A ground-state bootstrap for a spin-½ chain with XYY, YYX, XX and Z terms

Each site n ∈ ℤ has a spin ½, with Pauli matrices Xₙ, Yₙ, Zₙ, and

H = Σₙ [−XₙYₙ₊₁Yₙ₊₂ − YₙYₙ₊₁Xₙ₊₂ − XₙXₙ₊₁ − 0.5 Zₙ].

Without a trial state, bound ⟨XₙYₙ₊₁Yₙ₊₂⟩ and the energy per site, e, in every translation-invariant ground state.

Bounds are rounded outwards (lower ones down, upper ones up). Widths and percentages come from the printed bounds.

A ground state is stationary and no local operator A can lower its energy, so ⟨[H, A]⟩ = 0 and ⟨A†[H, A]⟩ ≥ 0. Here

[H, Xₙ] = 2i(−0.5Yₙ + Xₙ₋₂Yₙ₋₁Zₙ + Xₙ₋₁ZₙYₙ₊₁ + Yₙ₋₁ZₙXₙ₊₁ + ZₙYₙ₊₁Xₙ₊₂),
[H, Yₙ] = 2i(0.5Xₙ − Xₙ₋₁Zₙ − ZₙXₙ₊₁ − Yₙ₋₂Yₙ₋₁Zₙ − ZₙYₙ₊₁Yₙ₊₂),
[H, Zₙ] = 2i(Xₙ₋₁Yₙ + YₙXₙ₊₁ − Xₙ₋₂Yₙ₋₁Xₙ + Yₙ₋₂Yₙ₋₁Yₙ − Xₙ₋₁XₙYₙ₊₁ − Yₙ₋₁XₙXₙ₊₁ − XₙYₙ₊₁Xₙ₊₂ + YₙYₙ₊₁Yₙ₊₂).

A semidefinite program over locally translation-invariant density matrices on four spins gives only ⟨XₙYₙ₊₁Yₙ₊₂⟩ ≥ −0.708. Each line adds one equation, or the real part of one inequality, rescaled and with its strings translated to the origin. It was picked for its gain and brevity, from up to 12 violated ones tried at that step. Its value at the previous optimum and the program's new bound follow. Any last steps that gained almost nothing are left out.
- A = Z₂ − 2iX₁Y₂: ⟨4Z₁ + 10X₁X₂ − 4X₁X₃ + 15X₁Y₂Y₃ + 4X₁Z₂Z₃ + 7Y₁Y₂X₃ + 4Z₁Z₂X₃ − 4X₁Y₃Y₄⟩ ≥ 4 (was −10.61), and now ⟨XₙYₙ₊₁Yₙ₊₂⟩ ≥ −0.526.
- A = Z₁ + 2X₁Z₂: ⟨2Z₁ + 8X₁X₂ − X₁Z₂ − 2X₁X₃ + 2Y₁Y₃ + 15X₁Y₂Y₃ − 2X₁Z₂Z₃ + 5Y₁Y₂X₃ + 2Y₁X₂Y₃X₄ − 2Y₁Y₂Y₃Y₄ − 2Y₁Y₂Z₃Z₄⟩ ≥ 0 (was −1.96), and now ⟨XₙYₙ₊₁Yₙ₊₂⟩ ≥ −0.475.
- A = Z₁Y₂: ⟨2X₁X₂ − Z₁X₂ + 2X₁X₃ − 2Y₁Y₃ − 2X₁Y₂Y₃ + 2Z₁Z₂X₃ + 2X₁Y₂X₃Y₄ − 2Y₁Y₂Y₃Y₄ + 2Z₁Z₂Y₃Y₄⟩ = 0 (was 1.60), and now ⟨XₙYₙ₊₁Yₙ₊₂⟩ ≥ −0.444.
- A = Y₁Z₂: ⟨2X₁X₂ − X₁Z₂ + 2X₁X₃ − 2Y₁Y₃ + 2X₁Z₂Z₃ − 2Y₁Y₂X₃ + 2Y₁X₂Y₃X₄ − 2Y₁Y₂Y₃Y₄ + 2Y₁Y₂Z₃Z₄⟩ = 0 (was −1.01), and now ⟨XₙYₙ₊₁Yₙ₊₂⟩ ≥ −0.429.

Starting afresh from ⟨XₙYₙ₊₁Yₙ₊₂⟩ ≤ 0.708:
- A = 2Y₁ + iZ₁X₂: ⟨5Z₁ + 20X₁X₂ − 8X₁X₃ + 10X₁Y₂Y₃ + 14Y₁Y₂X₃ − 8Y₁Y₂X₄⟩ ≥ 8 (was 7.07), and still ⟨XₙYₙ₊₁Yₙ₊₂⟩ ≤ 0.708.
- A = Z₁Y₂: ⟨2X₁X₂ − Z₁X₂ + 2X₁X₃ − 2Y₁Y₃ − 2X₁Y₂Y₃ + 2Z₁Z₂X₃ + 2X₁Y₂X₃Y₄ − 2Y₁Y₂Y₃Y₄ + 2Z₁Z₂Y₃Y₄⟩ = 0 (was −1.63), and now ⟨XₙYₙ₊₁Yₙ₊₂⟩ ≤ 0.703.
- A = Y₁Z₂: ⟨2X₁X₂ − X₁Z₂ + 2X₁X₃ − 2Y₁Y₃ + 2X₁Z₂Z₃ − 2Y₁Y₂X₃ + 2Y₁X₂Y₃X₄ − 2Y₁Y₂Y₃Y₄ + 2Y₁Y₂Z₃Z₄⟩ = 0 (was −0.50), and now ⟨XₙYₙ₊₁Yₙ₊₂⟩ ≤ 0.701.

Starting afresh from e ≤ 1.733:
- A = 3Z₂ − iX₁Y₂: ⟨Z₁ + 20X₁X₂ − 6X₁X₃ + 30X₁Y₂Y₃ + 6X₁Z₂Z₃ + 28Y₁Y₂X₃ + 6Z₁Z₂X₃ − 6X₁Y₃Y₄⟩ ≥ 6 (was −51.46), and now e ≤ 0.422.
- A = X₁X₂ + 2iY₁X₂ − 2Y₁Y₂: ⟨13Z₁ + 16X₁X₂ − 6Z₁Z₂ − 8X₁X₂Z₃ + 14X₁Y₂Y₃ + 8Y₁X₂Y₃ + 22Y₁Y₂X₃ − 8Y₁Y₂X₃Z₄ − 4Z₁Y₂Y₃X₄⟩ ≥ 6 (was −13.85), and now e ≤ 0.199.
- A = 3Y₁Y₂ − Z₁Z₂: ⟨9Z₁ + 20X₁X₂ + 12X₁X₃ + 20X₁Y₂Y₃ + 20Y₁Y₂X₃ + 6Y₁Y₂X₄ + 6X₁Y₃Y₄⟩ ≥ 0 (was −10.99), and now e ≤ 0.139.

The state may be averaged over complex conjugation and over the Pauli strings that commute with H, which settles many equations. With the remaining ones that fit the window (for single strings A within it), and the inequalities of all A on k adjacent spins, the bounds are as follows. Widths are those of e, relative to the estimate |e| ≈ 1.6522 from the trial state below.

spins | k | equations | ⟨XₙYₙ₊₁Yₙ₊₂⟩ | e | width / |e| | time
3 | 1 | 1 | −0.801 to 1 | −2.266 to −0.236 | 123% | 0.04 s
4 | 2 | 5 | −0.309 to 0.696 | −2.028 to −0.463 | 95% | 0.1 s
5 | 3 | 22 | 0.069 to 0.526 | −1.6787 to −0.823 | 52% | 1 s
6 | 3 | 94 | 0.102 to 0.495 | −1.665 to −0.841 | 50% | 28 s

A matrix-product state of bond dimension 32 has ⟨XₙYₙ₊₁Yₙ₊₂⟩ = 0.4163 and proves e ≤ −1.6522. On five spins:

conditions | ⟨XₙYₙ₊₁Yₙ₊₂⟩
equations only | −0.560 to 0.561
equations, k = 1 | −0.398 to 0.561
equations, k = 2 | −0.218 to 0.556
equations, k = 3 | 0.069 to 0.526
e ≤ −1.6522 only | 0.368 to 0.488
equations, k = 3, e ≤ −1.6522 | 0.392 to 0.465

The interval from commutators, of width 0.457, is 3.8 times wider than the one from the trial energy, of width 0.120. On five spins positivity alone gives e ≥ −1.6801, and commutators raise that to −1.6787, closing about 5% of its gap to −1.6522. Without a trial state, the best bounds are 0.102 ≤ ⟨XₙYₙ₊₁Yₙ₊₂⟩ ≤ 0.495 and −1.665 ≤ e ≤ −0.841. They come from the first table's row for six spins. The programs' certificates are not printed.